A one-dimensional cluster A₂BC with contact forces

The real line holds two bosons A of mass 2, one particle B of mass 3 and one particle C of mass 1. H = Σpᵢ²/2mᵢ + Σgᵢⱼδ(xᵢ − xⱼ) over six pairs (ħ = 1), where g(AA) = 1, g(AB) = −1, g(AC) = −1 and g(BC) = −2. Is A₂BC stable, and where is the bottom E of its spectrum?

Decimal bounds, including those on the margin of stability, are rounded outwards (lower ones down, upper ones up). Percentages come from the printed bounds.

A pair of reduced mass μ has the cusp exp(−κ|x|), with κ = −μg: κ(AA) = −1 × 1 = −1, κ(AB) = 1 × 6/5 = 6/5, κ(AC) = 1 × 2/3 = 2/3 and κ(BC) = 2 × 3/4 = 3/2. So AB is bound at −½ × 6/5 × 1 = −3/5, AC is bound at −½ × 2/3 × 1 = −1/3 and BC is bound at −½ × 3/2 × 2 = −3/2.

Hall–Post: the internal kinetic energy is the sum of the pairs' relative ones with weights (mᵢ + mⱼ)/8, and each weight divides that pair's energy. Dropping the AA repulsion leaves E ≥ −2 × (3/5)/(5/8) − 2 × (1/3)/(3/8) − (3/2)/(1/2) = −1507/225 ≥ −6.6978.

Barta: E is at least the least Hψ/ψ of any positive ψ. The product ψ of the six cusps cancels every δ, and decays in each gap at the rate a = Σκ of the pairs spanning it. With vᵢ = −∂ᵢ ln ψ/mᵢ, the six orderings up to reflection have
ordering | a | v | Hψ/ψ = −Σ½mv² | probability
AABC | 13/15, 56/15, 17/6 | −13/30, −43/30, 3/10, 17/6 | −169/900 − 1849/900 − 27/200 − 289/72 = −1438/225 | 0.1004
AACB | 13/15, 56/15, 39/10 | −13/30, −43/30, −1/6, 13/10 | −169/900 − 1849/900 − 1/72 − 507/200 = −1078/225 | 0.0730
ABAC | 13/15, 71/30, 17/6 | −13/30, −1/2, −7/30, 17/6 | −169/900 − 3/8 − 49/900 − 289/72 = −1042/225 | 0.1584
ABCA | 13/15, 71/30, 13/15 | −13/30, −1/2, 3/2, 13/30 | −169/900 − 3/8 − 9/8 − 169/900 = −422/225 | 0.5179
ACAB | 13/15, 71/30, 39/10 | −13/30, −3/2, −23/30, 13/10 | −169/900 − 9/8 − 529/900 − 507/200 = −998/225 | 0.1151
BAAC | 39/10, 71/30, 17/6 | −13/10, 23/30, −7/30, 17/6 | −507/200 − 529/900 − 49/900 − 289/72 = −1618/225 | 0.0352
The least value, in BAAC, proves E ≥ −1618/225 ≥ −7.1912. The probabilities go as 1/Πa, and averaging with their unrounded values gives E ≤ −3.4600.

The v need not be a gradient. Squaring ∂ᵢ + mᵢvᵢ proves E ≥ −max Σ½mv² whenever the separation speeds of two neighbours, before and after their exchange, add up to at least −2g: −2 for AA, 2 for AB, 2 for AC and 4 for BC. The optimum rounds to this, with v reversed and negated in mirror images.
ordering | v | Σ½mv²
AABC | −0.19, −1.19, 0.13, 2.34 | 4.21535
AACB | −0.29, −1.29, −0.55, 1.24 | 4.20585
ABAC | −0.82, −0.44, 0.24, 2.52 | 4.1956
ABCA | −1.14, −0.53, 1.47, 1.19 | 4.2175
ACAB | −0.96, −1.43, −0.17, 1.22 | 4.20555
BAAC | −0.95, 0.67, −0.33, 2.14 | 4.20135
In AABC, for instance, AA has 2 × (−1) = −2, AB has 1.32 + 0.68 = 2 with ABAC and BC has 2.21 + 1.79 = 4 with AACB. Hence E ≥ −4.2175.

For an upper bound, let the rate in a gap depend freely on the two groups that it separates: a = 1.6 for A–ABC, 3.8 for B–A₂C, 2.6 for C–A₂B, 3.6 for A₂–BC and 3 for AB–AC.
ordering | probability | v | Σ½mv² | contacts Σga
AABC | 0.1623 | −0.8, −1, 1/3, 2.6 | 5.187 | 1.6 − 3.6 − 5.2 = −7.2
AACB | 0.1111 | −0.8, −1, −0.2, 19/15 | 4.067 | 1.6 − 3.6 − 7.6 = −9.6
ABAC | 0.1948 | −0.8, −7/15, 0.2, 2.6 | 4.387 | −1.6 − 3 − 2.6 = −7.2
ABCA | 0.3165 | −0.8, −7/15, 1.4, 0.8 | 2.587 | −1.6 − 6 − 1.6 = −9.2
ACAB | 0.1333 | −0.8, −1.4, −0.4, 19/15 | 4.187 | −1.6 − 3 − 3.8 = −8.4
BAAC | 0.0820 | −19/15, 0.4, 0.2, 2.6 | 5.987 | −3.8 + 3 − 2.6 = −3.4
The unrounded entries give E ≤ −3.9320, and sums of 3, 8 and 24 such functions, with identical particles told apart and then symmetrized, give −3.9532, −4.0079 and −4.0162 (1.3 s).

Against E ≤ −4.0162, relative gaps are 67% for Hall–Post, 79% for Barta and 4.8% for the unrounded v, whose bound is −4.2077 (20 ms). Dropping the AA repulsion lowers that to −4.862. Uncertified, the optimum's multipliers (and the trial state) give probability 0.208 (0.277) to ABCA, 0.197 (0.201) to ABAC and 0.215 (0.178) to AABC, the trial state's three likeliest orderings, while ⟨δ⟩ is 0.33 (0.58) for AA, 1.39 (1.40) for AB, 1.17 (1.12) for AC and 1.81 (1.79) for BC.

The same bound on the fragments gives thresholds of at least −3.1106 for A + ABC, −3/2 for A₂ + BC, at least −1.0020 for C + A₂B, −14/15 for AB + AC and at least −0.6724 for B + A₂C. So A₂BC is stable, by at least 0.9056, or about 23% of |E|.